Making a bootstrap see the offset charge of a Cooper-pair box with Josephson energy −4 cos φ − 3 cos 4φ

An island has H = 4(n − g)² + V in units of e²/2C, with V = −4 cos φ − 3 cos 4φ and offset charge g = 0.25. The phase has period 2π, and n = −i d/dφ counts Cooper pairs, with no cut-off. Bound the ground energy E₀.

Bounds, including those on ε and the shift, are rounded outwards (lower ones down, upper ones up). Gaps and percentages come from the printed numbers.

The charging energy is 4n² − 2n + 0.25. With u = exp(iφ), n − g has the same commutators as n, so squares alone can't prove more than the ground energy at g = 0. But charges are integers, which makes P = n(n − 1) nonnegative.

The bound that ignores the offset is min ε, where ε is the local energy of any exp F at g = 0. Take
  F = 0.62 cos φ + 0.04 cos 4φ
  ∂F = −0.62 sin φ − 0.16 sin 4φ
  ε = −0.82 − 1.52 cos φ + 0.7688 cos 2φ − 0.3968 cos 3φ − 0.44 cos 4φ + 0.3968 cos 5φ + 0.0512 cos 8φ
A sum of squares proves ε ≥ −2.12, so E₀ ≥ −2.12. On the charge states −1, 0, 1, 2,
  H = [6.25, −2, 0, 0; −2, 0.25, −2, 0; 0, −2, 2.25, −2; 0, 0, −2, 12.25],
and the vector (0.26, 1, 0.59, 0.09) gives E₀ ≤ −1.445.

Level L imposes ⟨O†O⟩ ≥ 0 on products of up to L of V's exponentials, or up to L − 1 and one charge, and ⟨O†PO⟩ ≥ 0 on products of up to L − 1. The duals are checked exactly. The gap is the distance to the best upper bound, relative to the shift E₀(g) − E₀(0) ≈ 0.0578.

L | free moments | lower bound without P | with P | gap | seconds
1 | 10 | −2.558 | −2.558 | 18 | 0.02
2 | 32 | −1.600 | −1.560 | 0.34 | 0.05
3 | 56 | −1.59828 | −1.54062 | 0.0021 | 0.2
4 | 80 | −1.59827877 | −1.54049709 | 1.9×10⁻⁶ | 0.6

A trial state with |n| ≤ 30 gives E₀ ≤ −1.54049698. At g = 0, the last bound without P and a similar trial state put E₀(0) in [−1.59827877, −1.59827876], so the shift lies in [0.05778167, 0.05778179]. At level 2 the heaviest term with P is about 1.1 O†PO, with O ≈ 1 − 0.1u − 0.2u⁻¹, rounded to tenths and without any smaller terms.

kept at level 3 (selected cases) | lower bound | part of the full gain
no P | −1.59828 | 0%
only ⟨P⟩ ≥ 0 | −1.59828 | 0%
⟨O†PO⟩ with up to one exponential | −1.55790 | 70.0%
everything | −1.54062 | 100%

The last optimum without P has ⟨n⟩ = g and ⟨n(n − 1)⟩ = 0.073, so ⟨P⟩ ≥ 0 by itself doesn't exclude it.

As the offset varies:

g | E₀, from level 3 and a trial state
0.1 | [−1.587647, −1.587576]
0.2 | [−1.55897, −1.55882]
0.3 | [−1.521794, −1.521706]
0.4 | [−1.490345, −1.490254]
0.5 | [−1.477930, −1.477874]